The saturation field of the Hubbard model on the checkerboard lattice

Spin-½ electrons move on an infinite two-dimensional lattice with sites A and B in each cell. Each cell's bonds, with the far end's cell offset in brackets, are of two types:
  α (sides): A–B, A–B(1,0), B–A(0,1), A–B(1,−1)
  β (diagonals): A–A(1,0), B–B(0,1)
Each site has six bonds.

  H = −Σ_bonds t T_ij + Σ_sites U d_i,

with T_ij = Σ_σ (c†_iσ c_jσ + h.c.), n_i = n_i↑ + n_i↓ and d_i = n_i↑ n_i↓. Here t = 1 and U = 2. There is n = 1 electron per site. A field adds −ω times the total Sᶻ. What is the least ω = ω_c at which the state with all spins up is a ground state?

Bounds are rounded outwards (lower ones down, upper ones up), and Lanczos's values of Δ up. Percentages come from the printed bounds.

A lower bound on ω_c. The polarized state cannot hop, and is an eigenstate of H with energy 0 per site. If one flipped spin changes H by Δ, a dilute gas of them wins for ω < −Δ. Apply S⁻_A − S⁻_B, summed over the cells R with phase exp(ik·R) at k = (0, 0). Lanczos's recursion from this state has the diagonal elements 0, 2, 2, 2, 2 and squared couplings 16, 22, 124/11, 16083/682. Two vectors give Δ = 1 − √(1 + 16) ≤ −3.1231, and further ones −4.6945, −5.1113 and −5.4654.
A larger basis has every configuration, up to translation, that H reaches in a few steps from a flip within one site. With 158 of them, the lowest Δ is about −5.735 at k = (0, 0), −5.724 at (0, π/2), −5.699 at (0, π), −5.726 at (π/3, π/3), −5.683 at (2π/3, 2π/3), −5.677 at (π, π/2) and −5.567 at (π, π). At k = (0, 0) the proved bounds are:
steps | configurations | ω_c is at least
1 | 14 | 3.7115
2 | 46 | 5.2083
3 | 94 | 5.5763
4 | 158 | 5.7353
6 | 334 | 5.8695
9 | 718 | 5.9390
10 | 878 | 5.9504
The flip can also fall apart. A hole at k = (0, 0) changes H by at most −2.0000, and a distant down electron at k = (0, 0) by at most −4.0000, so ω_c ≥ 6, which is better.

An upper bound. Spread the terms of one cell of H − ωSᶻ − μ Σ n_i over equivalent places in a cluster operator h, or in several (I, II, …). The whole is then a positive sum of symmetric copies of these, so if all spins up is lowest in each, it is an exact ground state. The table has the least ω for which this was proved, with each type of term's total shared equally and with the shares optimized. In equal sharing, each of several clusters counts once for every symmetric copy that it has per cell. All sites are equivalent. Sites are named by position, so B10 is site B of cell (1,0).
row | sites | bonds | equal weights | optimized | excess over 6 | seconds
(a) | A00 B00; A00 A10 | 1α; 1β | 11.042 | 11.042 | 84% | <0.1
(b) | A01 B10 A11 | 2α 1β | 7.745 | 7.745 | 29% | <0.1
(c) | A01 B10 A11 B11 | 4α 2β | 6.586 | 6.586 | 9.8% | <0.1
(d) | A01 B01 B10 A11 B11 | 5α 2β | 8.421 | 6.581 | 9.7% | 0.4
(e) | A01 B01 A02 B10 A11 B11 | 7α 2β | 9.005 | 6.579 | 9.7% | 0.7
(f) | A01 A02 B10 A11 B11 A12 | 6α 3β | 8.281 | 6.543 | 9.1% | 0.6
(g) | A01 A02 B10 A11 B11 A12 B12 | 8α 4β | 7.834 | 6.382 | 6.4% | 2

Row (a), with sites numbered from 1 as listed, has bonds α 12 in I and β 12 in II. At ω = 11.05 and μ = 0.488, take
  h on I = −4 T_12 + 2.667(d_1 + d_2)/2 − 0.651(n_1 + n_2)/2 − 14.733(Sᶻ_1 + Sᶻ_2)/2.
  h on II = −2 T_12 + 1.333(d_1 + d_2)/2 − 0.325(n_1 + n_2)/2 − 7.367(Sᶻ_1 + Sᶻ_2)/2.
All spins up has −8.0175 and −4.0085. With Sᶻ lower by ½, 1, 3/2, … the lowest levels exceed that by about 0.009, 0.006, 7.38, 14.73 on I; 0.004, 0.003, 3.69, 7.37 on II. So ω_c ≤ 11.05. The table's 11.042 has a separate certificate, not shown, with less rounded coefficients.

Row (b) has bonds α 12 23, β 13. At ω = 7.75 and μ = −0.134, take
  h = −4(T_12 + T_23)/2 − 2 T_13 + 2.667(d_1 + d_3)/2 + 1.333 d_2 + 0.179(n_1 + n_3)/2 + 0.089 n_2 − 10.333(Sᶻ_1 + Sᶻ_3)/2 − 5.167 Sᶻ_2.
All spins up has −7.482. The levels exceed that by about 0.006, 0.004, 0.07, 5.17, 10.34, 15.50. So ω_c ≤ 7.75. The table's 7.745 has a separate certificate.

Row (c) has bonds α 12 14 23 34, β 13 24. At ω = 6.59 and μ = −0.71, take
  h = −4(T_12 + T_14 + T_23 + T_34)/4 − 2(T_13 + T_24)/2 + 4(d_1 + d_2 + d_3 + d_4)/4 + 1.42(n_1 + n_2 + n_3 + n_4)/4 − 13.18(Sᶻ_1 + Sᶻ_2 + Sᶻ_3 + Sᶻ_4)/4.
All spins up has −5.17. The levels exceed that by about 0.003, 0.002, 0.04, 0.11, 3.34, 6.59, 9.89, 13.18. So ω_c ≤ 6.59. The table's 6.586 has a separate certificate.

Row (f) has bonds α 13 15 25 34 45 56, β 14 26 35. At ω = 6.55 and μ = −0.735, take
  h = −1.916(T_13 + T_34)/2 − 1.924(T_15 + T_45)/2 − 0.16(T_25 + T_56)/2 − 0.956 T_14 − 0.08 T_26 − 0.964 T_35 + 1.833(d_1 + d_4)/2 + 0.119(d_2 + d_6)/2 + 0.926 d_3 + 1.122 d_5 + 0.78(n_1 + n_4)/2 − 0.017(n_2 + n_6)/2 + 0.385 n_3 + 0.322 n_5 − 6.311(Sᶻ_1 + Sᶻ_4)/2 − 0.363(Sᶻ_2 + Sᶻ_6)/2 − 3.158 Sᶻ_3 − 3.268 Sᶻ_5.
All spins up has −5.08. The levels exceed that by about 0.001, 0.002, 0.003, 0.02, 0.04, 0.06, 0.25, 0.44, 3.57, 6.73, 9.97, 13.10. So ω_c ≤ 6.55. The table's 6.543 has a separate certificate.

Row (g) is best, and equal weights reach only 6.586. Result: 6 ≤ ω_c ≤ 6.382. So no larger complex can lie more than 0.382 per flip below the best of the trial states. The upper bound comes from row (g), by a separate certificate that is not shown.